A lower bound from overlapping impurity models for a 12-site piece of the triangular lattice in the Hubbard model

The sites, with one orbital each, lie on a triangular grid:

 1   2   3   4       5   6
   7       8   9  10      11
                12

The 15 nearest-neighbour bonds are 1–2–3–4, 5–6, 8–9–10, 1–7, 2–7, 3–8, 4–8, 4–9, 5–10, 6–11, 9–12 and 10–12. The Hamiltonian is H = −t Σ hᵢⱼ + U Σ nᵢ↑nᵢ↓, where hᵢⱼ = Σσ (c†ᵢσ cⱼσ + h.c.) hops along a bond. Here t = −1 and U = 4, so energies are in units of |t|.

We bound E₀, the lowest energy of this finite lattice model with 14 electrons, by writing H as small impurity models plus free electrons.

Bounds are rounded outwards (lower ones down, upper ones up). Gaps and their percentages come from the printed numbers.

The one-electron levels are −2.059, −1.732, −1.290, −1 (three times), −0.232, 0.201, 1.252, 1.732, 2.185 and 2.943, so 14 free electrons close a shell below a gap of 0.433. The best determinant found, which breaks spin symmetry with |n↑ − n↓| up to 0.88, gives −1.134 and a Lanczos vector of spin 0 over 627,264 determinants gives E₀ ≤ −2.784. The difference, 1.650, serves as the correlation energy.

Let P be the spin-summed density matrix of free electrons at a temperature τ. For τ = 1, the best of seven tried for single sites, the chemical potential is 0.40 and the occupations, each rounded from its full value, are 1.84, 1.79, 1.69, 1.61 (×3), 1.31, 1.10, 0.60, 0.42, 0.29 and 0.15. In P, site i is tied to just one other orbital, its bath fᵢ ∝ Σ Pᵢⱼcⱼ over j ≠ i. Since 4n↑n↓ = 2(n − 1)² + 2(n − 1), we take from H, for each site, the two-orbital piece 2(nᵢ − 1)² − vΣσ(c†ᵢσfᵢσ + h.c.) + a(nᵢ − 1) + b(Σσ f†ᵢσfᵢσ − 1), with fᵢ normalized. What remains has no interaction, and the lowest energies of all the parts add up to a lower bound, although the fᵢ overlap. A piece's lowest energy is taken over all electron numbers. Below, fᵢ is row i of 100P, rounded and without its smallest entries, for the first of the equivalent sites; v, a and b are tuned; and the slack is the piece's mean in the symmetry-averaged trial state less its bound.

sites | fᵢ ∝ | v | a | b | energy ≥ | slack
1, 7 | −42c₇ − 40c₂ + 2c₄ + 2c₈ | 0.61 | −1.06 | 0.22 | −0.7079 | 0.118
2 | −40c₁ − 40c₇ − 35c₃ + 4c₉ | 0.53 | −0.77 | 0.4 | −0.5561 | 0.209
3 | −36c₄ − 36c₈ − 35c₂ + 5c₁₂ + 4c₁₀ | 0.5 | −0.64 | 0.41 | −0.4899 | 0.234
4, 8 | −41c₈ − 36c₃ − 34c₉ + 2c₁ + 2c₅ + 2c₇ + 2c₁₀ + 2c₁₂ | 0.66 | −1.1 | 0.25 | −0.8074 | 0.127
5 | −40c₆ − 37c₁₀ − 3c₁₁ + 2c₄ + 2c₈ | 0.56 | −0.68 | −0.06 | −0.5280 | 0.200
6 | −42c₁₁ − 40c₅ − 3c₁₀ + 3c₁₂ + 2c₉ | 0.7 | −0.55 | −0.1 | −0.7363 | 0.112
9 | −38c₁₂ − 36c₁₀ − 34c₄ − 34c₈ + 4c₂ + 2c₆ | 0.73 | −0.81 | 0.3 | −0.8724 | 0.183
10 | −40c₁₂ − 37c₅ − 36c₉ + 4c₃ − 3c₆ + 2c₄ + 2c₈ + 2c₁₁ | 0.69 | −0.78 | 0.1 | −0.7661 | 0.177
11 | −42c₆ − 3c₅ + 2c₁₀ | 0.46 | −0.79 | −0.24 | −0.3764 | 0.111
12 | −40c₁₀ − 38c₉ + 5c₃ + 3c₆ + 2c₄ + 2c₈ | 0.56 | −0.89 | 0.05 | −0.5650 | 0.127

The 12 pieces add up to at least −7.9208. H's one-body matrix less theirs has eigenvalues e = −0.3538, 0.2846, 0.4765, 0.8240, 0.8273, 0.8315, 0.8339, 0.8386, 0.8395, 0.8635, 0.9300 and 1.2344, and the remainder is Σ e(n − 1) over those orbitals, plus (U/2)(14 − 12) = 4. With 14 electrons Σ e(n − 1) is at least −0.982, so E₀ ≥ 4 − 0.982 − 7.9208 = −4.9028. The 12 pieces' slacks add up to 1.843, which is 87% of the 2.1188 between this and the upper bound. The pieces take so much hopping that the gap at the Fermi level shrinks from 0.433 to almost nothing in the remainder.

With P unrounded, τ sets how far the baths reach. A piece can also be a bond with its baths (orthogonalized to it and each other), any one-body terms and tuned shares of U. Each bound is found and verified in about 0.4 s for sites and 2.7 s for bonds, and gaps are shares of the correlation energy.

τ | neighbours' share of Σ Pᵢⱼ², i ≠ j | E₀ ≥ from 12 sites | gap | E₀ ≥ from 15 bonds | gap
0.1 | 90% | −5.895 | 189% | −3.894 | 67%
0.2 | 94% | −5.431 | 160% | −3.834 | 64%
0.3 | 96% | −5.205 | 147% | −3.777 | 60%
0.5 | 98% | −5.003 | 134% | −3.644 | 52%
0.7 | 99% | −4.922 | 130% | −3.554 | 47%
1 | 99% | −4.900 | 128% | −3.504 | 44%
2 | 99.9% | −4.999 | 134% | −3.562 | 47%

At τ = 1, the 18 connected triples with their baths (up to six orbitals, 41 s) give E₀ ≥ −3.093, a gap of 19%. Without baths, the bounds and gaps are −8.557 (350%) for sites, −6.385 (218%) for bonds, −4.606 (110%) for triples and −3.639 (52%) for connected sets of four. At best, −3.093 ≤ E₀ ≤ −2.784. At other U, the best of those temperatures give:

U | best determinant | E₀ ≤ | τ | E₀ ≥ from sites | gap | τ | E₀ ≥ from bonds | gap
0.5 | −14.5306 | −14.5739 | 0.1 | −14.7359 | 374% | 0.1 | −14.6091 | 81%
1 | −12.444 | −12.621 | 0.2 | −13.162 | 306% | 0.1 | −12.732 | 63%
2 | −8.387 | −9.012 | 0.5 | −10.195 | 189% | 0.7 | −9.353 | 55%
8 | 9.806 | 7.447 | 2 | 4.353 | 131% | 2 | 6.219 | 52%